A lower bound worked in full for H₂NPH⁺ with P–N at 1.9 Å, (4e, 4o)

The model geometry is planar Cs, with these bond lengths in Å: P–N 1.61; N–H1 1.02; N–H2 1.02; P–H3 1.42. Angles: H1–N–P 120°, H2–N–P 126°, H3–P–N 95°. Dihedral: H1–N–P–H3 180°. From there P–N is set to 1.9 Å, the pieces moving rigidly. H is the Coulomb Hamiltonian of 4 electrons in the 4 natural orbitals of a ¹A′ CASSCF/cc-pVDZ solution, with 10 inner orbitals (9 a′, 1 a″) kept full.

Orbitals (Cs labels; main atomic weights):
1 (a′): σ(P–N); N 2p 51%, P 3p 32%
2 (a″): π(P–N); N 2p 68%, P 3p 31%
3 (a″): π*(P–N); P 3p 64%, N 2p 32%
4 (a′): σ*(P–N); P 3p 57%, N 2p 22%

With E_pq = Σ_σ a†_pσ a_qσ, and leaving out the constant energy of the nuclei and inner orbitals, H = Σ h_pq E_pq + ½ Σ (pq|rs)(E_pq E_rs − δ_qr E_ps). The integrals below, rounded to whole millihartrees (mEh), define this finite model, whose lower bounds say nothing about the continuum. Those not related to them by permutation symmetry are zero.
h₁₁ = −2389, h₂₂ = −2024, h₃₃ = −1714, h₄₄ = −1700, h₁₄ = 314, h₂₃ = −331
(11|11) = 600, (22|22) = 466, (33|33) = 432, (44|44) = 556, (11|22) = 471, (11|33) = 431, (11|44) = 555, (22|33) = 425, (22|44) = 449, (33|44) = 441
(12|12) = 38, (13|13) = 16, (14|14) = 156, (23|23) = 154, (24|24) = 24, (34|34) = 31
(11|14) = −125, (11|23) = 103, (12|13) = 13, (12|24) = −11, (12|34) = −30, (13|24) = −18, (13|34) = −7, (14|22) = −99, (14|23) = −122, (14|33) = −52, (14|44) = −85, (22|23) = 119, (23|33) = 55, (23|44) = 68, (24|34) = 4

Enclose its lowest singlet energy E by a trial state and a certificate short enough to check.

Energy bounds are rounded outwards (lower ones down, upper ones up), and floors on eigenvalues and the certificate's constant are rounded down. Gaps come from the printed energies.

The determinant Φ with occupations |2200⟩ has E₀ = 2h₁₁ + 2h₂₂ + (11|11) + (22|22) + 4(11|22) − 2(12|12) = −5952. These orthogonal functions have its spin:
E₃₂²Φ/2, with coupling to Φ (23|23) = 154, lies −2h₂₂ + 2h₃₃ − (22|22) + (33|33) − 4(11|22) + 4(11|33) + 2(12|12) − 2(13|13) = 470 above it
E₃₂E₄₁Φ, with squared norm 4 and coupling to Φ −2(13|24) + 4(14|23) = −452
E₄₁²Φ/2, with coupling to Φ (14|14) = 156
E₃₁²E₄₂²Φ/4, with coupling to Φ 0
On Φ and these, H − E₀ has the lower triangle [0; 154, 470; −452, −428, 4610; 156, 0, −428, 1274; 0, 156, −452, 154, 1814]. The coefficients 1, −0.24, 0.07, −0.1, 0.04 give E ≤ −5952 − 89.4822/1.0888 ≤ −6034.18. Full CI, which is numerically exact, gives E ≤ −6039.148, so the correlation energy E₀ − E is 87.148 mEh.

On 4 electrons, H is a sum over pairs of K = (h + h′)/3 + v, where h and h′ act on the pair's two electrons and v is their repulsion. A singlet has on average 3 singlet and 3 triplet pairs. Each costs at least K's lowest eigenvalue for its spin (the D condition). The normalized pair 11 has 2×(−2389)/3 + 600 = −992.7, and 12 has (−2389 − 2024)/3 + 471 ± 38. Here are K's blocks, as rounded lower triangles, each with a floor on its eigenvalues that was proved by exact elimination.
Singlet 11, 14, 22, 23, 33, 44: [−992.7; −28.8, −652.0; 38.0, −15.6, −883.3; 18.4, −48.0, 12.3, −667.0; 16.0, −9.9, 154.0, −78.3, −710.7; 156.0, 27.8, 24.0, 5.7, 31.0, −577.3] ≥ −1054.3
Singlet 12, 13, 24, 34: [−962.0; 5.7, −920.7; −5.3, −152.0, −768.3; −140.0, 45.7, −38.3, −666.0] ≥ −1027.0
Triplet 12, 13, 24, 34: [−1038.0; −20.3, −952.7; −16.7, 92.0, −816.3; 104.0, −59.7, −46.3, −728.0] ≥ −1069.8
Triplet 14, 23: [−964.0; −12.0, −975.0] ≥ −982.8
So E ≥ −3×1054.3 − 3×1069.8 = −6372.3, a gap of 382% of the correlation energy.

Holes give the Q condition. The full shell has the Fock elements F₁₁ = −2389 + 600 + 2×471 − 38 + 2×431 − 16 + 2×555 − 156 = 915, F₂₂ = −2024 + 466 + 2×471 − 38 + 2×425 − 154 + 2×449 − 24 = 916, F₃₃ = −1714 + 432 + 2×431 − 16 + 2×425 − 154 + 2×441 − 31 = 1111, F₄₄ = −1700 + 556 + 2×555 − 156 + 2×449 − 24 + 2×441 − 31 = 1535, F₁₄ = −180 and F₂₃ = 168, and the energy tr(h + F) = −3350. Its 4 holes have −F for h and the same repulsion, and form 3 singlet and 3 triplet pairs.
Singlet 11, 14, 22, 23, 33, 44: [−10.0; −91.9, −105.7; 38.0, −15.6, −144.7; 18.4, −48.0, 89.1, −96.7; 16.0, −9.9, 154.0, −1.4, −308.7; 156.0, −35.4, 24.0, 5.7, 31.0, −467.3] ≥ −518.8
Singlet 12, 13, 24, 34: [−101.3; 60.0, −228.3; −50.0, −152.0, −344.0; −140.0, 1.0, 16.0, −410.0] ≥ −470.2
Triplet 12, 13, 24, 34: [−177.3; 34.0, −260.3; 28.0, 92.0, −392.0; 104.0, −15.0, 8.0, −472.0] ≥ −508.3
Triplet 14, 23: [−417.7; −12.0, −404.7] ≥ −424.9
So E ≥ −3350 − 3×518.8 − 3×508.3 = −6431.3, a gap of 450%.

Subtracting squares first does better. Let γ_pq = ⟨E_pq⟩ and Γ_pq,rs = Σ_στ ⟨a†_pσ a†_qτ a_sτ a_rσ⟩ = Γ_qp,sr = Γ_rs,pq in a real state, so that ⟨H⟩ = Σ h_pq γ_pq + ½ Σ (pr|qs) Γ_pq,rs. ‖B‖² is ⟨B†B⟩ summed over any spin components, P†_pq = a†_p↑a†_q↓ + a†_q↑a†_p↓ (one term if p = q), and σ_pq = a†_p σ a_q with Pauli's matrices.
s₁ = ‖E₁₄ − 0.85E₂₃ − 0.38E₃₂ + 0.26E₄₁‖² = 0.0676γ₁₁ + 0.1444γ₂₂ + 0.7225γ₃₃ + γ₄₄ + 1.0676Γ₁₄,₄₁ + 0.8669Γ₂₃,₃₂ + 0.52Γ₁₁,₄₄ − 1.202Γ₁₂,₄₃ − 1.8976Γ₁₃,₄₂ + 0.646Γ₂₂,₃₃
s₂ = ‖E₁₂ − 0.64E₄₃ + 0.25E₁₃‖² = γ₂₂ + 0.4721γ₃₃ + 0.5γ₂₃ + Γ₁₂,₂₁ + 0.0625Γ₁₃,₃₁ + 0.4096Γ₃₄,₄₃ + 0.5Γ₁₂,₃₁ − 1.28Γ₁₃,₂₄ − 0.32Γ₁₃,₃₄
s₃ = ‖P†₁₁ + 0.97P†₂₂ + 0.27P†₂₃ + 0.24P†₃₃‖² = 2.1443 − γ₁₁ − 1.0138γ₂₂ − 0.1305γ₃₃ − 0.6534γ₂₃ + 0.5Γ₁₁,₁₁ + 0.47045Γ₂₂,₂₂ + 0.0729Γ₂₃,₂₃ + 0.0729Γ₂₃,₃₂ + 0.0288Γ₃₃,₃₃ + 0.97Γ₁₁,₂₂ + 0.54Γ₁₁,₂₃ + 0.24Γ₁₁,₃₃ + 0.5238Γ₂₂,₂₃ + 0.2328Γ₂₂,₃₃ + 0.1296Γ₂₃,₃₃
s₄ = ‖σ₁₁ + 0.68σ₁₄ + 0.56σ₂₂‖² = 3γ₁₁ + 0.9408γ₂₂ + 1.3872γ₄₄ + 4.08γ₁₄ − 3Γ₁₁,₁₁ − 1.12Γ₁₂,₁₂ − 2.24Γ₁₂,₂₁ − 0.9248Γ₁₄,₁₄ − 0.4624Γ₁₄,₄₁ − 0.9408Γ₂₂,₂₂ − 4.08Γ₁₁,₁₄ − 1.5232Γ₁₂,₂₄ − 0.7616Γ₁₂,₄₂
s₅ = ‖P†₂₂ − 0.35P†₁₄ + 0.24P†₃₃‖² = 1.3026 − 0.1225γ₁₁ − γ₂₂ − 0.0576γ₃₃ − 0.1225γ₄₄ + 0.1225Γ₁₄,₁₄ + 0.1225Γ₁₄,₄₁ + 0.5Γ₂₂,₂₂ + 0.0288Γ₃₃,₃₃ − 0.7Γ₁₄,₂₂ − 0.168Γ₁₄,₃₃ + 0.24Γ₂₂,₃₃
s₆ = ‖E₁₄ + 0.23E₃₃ − 0.18E₃₂ + 0.13E₄₁‖² = 0.0169γ₁₁ + 0.0324γ₂₂ + 0.0529γ₃₃ + γ₄₄ − 0.0828γ₂₃ + 1.0169Γ₁₄,₄₁ + 0.0324Γ₂₃,₃₂ + 0.0529Γ₃₃,₃₃ + 0.26Γ₁₁,₄₄ − 0.36Γ₁₂,₄₃ − 0.0468Γ₁₃,₄₂ + 0.5198Γ₁₃,₄₃ − 0.0828Γ₂₃,₃₃
s₇ = ‖P†₁₁ − 0.92P†₂₂ − 0.24P†₂₃ − 0.19P†₃₃‖² = 1.9977 − γ₁₁ − 0.904γ₂₂ − 0.0937γ₃₃ − 0.5328γ₂₃ + 0.5Γ₁₁,₁₁ + 0.4232Γ₂₂,₂₂ + 0.0576Γ₂₃,₂₃ + 0.0576Γ₂₃,₃₂ + 0.01805Γ₃₃,₃₃ − 0.92Γ₁₁,₂₂ − 0.48Γ₁₁,₂₃ − 0.19Γ₁₁,₃₃ + 0.4416Γ₂₂,₂₃ + 0.1748Γ₂₂,₃₃ + 0.0912Γ₂₃,₃₃
s₈ = ‖σ₁₄ − 0.21σ₂₃ − 0.15σ₄₁ + 0.12σ₃₂‖² = 0.0675γ₁₁ + 0.0432γ₂₂ + 0.1323γ₃₃ + 3γ₄₄ − 2.045Γ₁₄,₁₄ − 1.0225Γ₁₄,₄₁ − 0.117Γ₂₃,₂₃ − 0.0585Γ₂₃,₃₂ + 0.9Γ₁₁,₄₄ − 0.606Γ₁₂,₃₄ − 0.303Γ₁₂,₄₃ + 0.912Γ₁₃,₂₄ + 0.456Γ₁₃,₄₂ + 0.1512Γ₂₂,₃₃
s₉ = ‖E₁₃ − 0.27E₁₂ − 0.04E₄₃‖² = 0.0729γ₂₂ + 1.0016γ₃₃ − 0.54γ₂₃ + 0.0729Γ₁₂,₂₁ + Γ₁₃,₃₁ + 0.0016Γ₃₄,₄₃ − 0.54Γ₁₂,₃₁ + 0.0216Γ₁₃,₂₄ − 0.08Γ₁₃,₃₄

In ⟨H⟩ − 131s₁ − 69.5s₂ − 61s₃ − 14.6s₄ − 27.4s₅ − 147s₆ − 28s₇ − 35s₈ − 12.9s₉, these coefficients change:
constant: −2.1443×61 − 1.3026×27.4 − 1.9977×28 ≥ −222.43
γ₁₁: −2389 − 0.0676×131 + 61 − 3×14.6 + 0.1225×27.4 − 0.0169×147 + 28 − 0.0675×35 ≈ −2354.15
γ₂₂: −2024 − 0.1444×131 − 69.5 + 1.0138×61 − 0.9408×14.6 + 27.4 − 0.0324×147 + 0.904×28 − 0.0432×35 − 0.0729×12.9 ≈ −2018.81
γ₃₃: −1714 − 0.7225×131 − 0.4721×69.5 + 0.1305×61 + 0.0576×27.4 − 0.0529×147 + 0.0937×28 − 0.1323×35 − 1.0016×12.9 ≈ −1854.62
γ₄₄: −1700 − 131 − 1.3872×14.6 + 0.1225×27.4 − 147 − 3×35 ≈ −2099.9
γ₁₄: 628 − 4.08×14.6 ≈ 568.43
γ₂₃: −662 − 0.5×69.5 + 0.6534×61 + 0.0828×147 + 0.5328×28 + 0.54×12.9 ≈ −622.84
Γ₁₁,₁₁: 300 − 0.5×61 + 3×14.6 − 0.5×28 = 299.3
Γ₁₂,₁₂: 471 + 1.12×14.6 ≈ 487.35
Γ₁₂,₂₁: 38 − 69.5 + 2.24×14.6 − 0.0729×12.9 ≈ 0.26
Γ₁₃,₃₁: 16 − 0.0625×69.5 − 12.9 ≈ −1.24
Γ₁₄,₁₄: 555 + 0.9248×14.6 − 0.1225×27.4 + 2.045×35 ≈ 636.72
Γ₁₄,₄₁: 156 − 1.0676×131 + 0.4624×14.6 − 0.1225×27.4 − 1.0169×147 + 1.0225×35 ≈ −94.16
Γ₂₂,₂₂: 233 − 0.47045×61 + 0.9408×14.6 − 0.5×27.4 − 0.4232×28 ≈ 192.49
Γ₂₃,₂₃: 425 − 0.0729×61 − 0.0576×28 + 0.117×35 ≈ 423.04
Γ₂₃,₃₂: 154 − 0.8669×131 − 0.0729×61 − 0.0324×147 − 0.0576×28 + 0.0585×35 ≈ 31.66
Γ₃₃,₃₃: 216 − 0.0288×61 − 0.0288×27.4 − 0.0529×147 − 0.01805×28 ≈ 205.17
Γ₃₄,₄₃: 31 − 0.4096×69.5 − 0.0016×12.9 ≈ 2.51
Γ₁₁,₁₄: −250 + 4.08×14.6 ≈ −190.43
Γ₁₁,₂₂: 38 − 0.97×61 + 0.92×28 = 4.59
Γ₁₁,₂₃: 26 − 0.54×61 + 0.48×28 = 6.5
Γ₁₁,₃₃: 16 − 0.24×61 + 0.19×28 = 6.68
Γ₁₁,₄₄: 156 − 0.52×131 − 0.26×147 − 0.9×35 = 18.16
Γ₁₂,₂₄: −22 + 1.5232×14.6 ≈ 0.24
Γ₁₂,₃₁: 26 − 0.5×69.5 + 0.54×12.9 ≈ −1.78
Γ₁₂,₃₄: −36 + 0.606×35 = −14.79
Γ₁₂,₄₂: −198 + 0.7616×14.6 ≈ −186.88
Γ₁₂,₄₃: −244 + 1.202×131 + 0.36×147 + 0.303×35 ≈ −23.01
Γ₁₃,₂₄: −60 + 1.28×69.5 − 0.912×35 − 0.0216×12.9 ≈ −3.24
Γ₁₃,₃₄: −14 + 0.32×69.5 + 0.08×12.9 ≈ 9.27
Γ₁₃,₄₂: −244 + 1.8976×131 + 0.0468×147 − 0.456×35 ≈ −4.49
Γ₁₃,₄₃: −104 − 0.5198×147 ≈ −180.41
Γ₁₄,₂₂: −22 + 0.7×27.4 = −2.82
Γ₁₄,₃₃: −14 + 0.168×27.4 ≈ −9.4
Γ₂₂,₂₃: 238 − 0.5238×61 − 0.4416×28 ≈ 193.68
Γ₂₂,₃₃: 154 − 0.646×131 − 0.2328×61 − 0.24×27.4 − 0.1748×28 − 0.1512×35 ≈ 38.41
Γ₂₃,₃₃: 110 − 0.1296×61 + 0.0828×147 − 0.0912×28 ≈ 111.71
Sharing each, unrounded, among its equal moments gives new integrals, and a new K.
Singlet 11, 14, 22, 23, 33, 44: [−970.83; −0.68, −942.12; 4.59, −1.99, −960.90; 4.60, −48.00, −9.85, −836.45; 6.68, −6.64, 38.41, −67.81, −826.07; 18.16, 13.77, 24.00, 5.66, 31.00, −843.93] ≥ −973.93
Singlet 12, 13, 24, 34: [−970.04; −1.70, −973.17; 1.42, −3.87, −899.90; −18.90, 9.17, −31.81, −874.66] ≥ −974.04
Triplet 12, 13, 24, 34: [−970.56; 0.09, −970.68; −1.18, 0.63, −947.90; 4.11, 0.10, −39.81, −879.69] ≥ −970.82
Triplet 14, 23: [−753.80; −12.00, −899.77] ≥ −900.76
So E ≥ −222.43 − 3×974.04 − 3×970.82 = −6057.01, a gap of 20%, and with the short trial state −6057.01 ≤ E ≤ −6034.18.

What each square buys, with the weights optimized afresh each time:
square | E ≥ with those up to it | E ≥ with all but it
s₁ | −6269 | −6251
s₂ | −6195.9 | −6178.4
s₃ | −6163.1 | −6143.6
s₄ | −6132.6 | −6114.7
s₅ | −6111.7 | −6066.9
s₆ | −6098.7 | −6102.8
s₇ | −6077.4 | −6083.9
s₈ | −6061.3 | −6076.5
s₉ | −6056.3 | −6061.3

A semidefinite program over all squares of aa, a†a† and a†a (DQG) certifies −6042.57 (a gap of 3.9%, in 0.01 s). Adding T1 and T2′, the sums of two squares of cubic operators whose three-electron terms cancel, gives −6039.434 (a gap of 0.33%, in 0.04 s).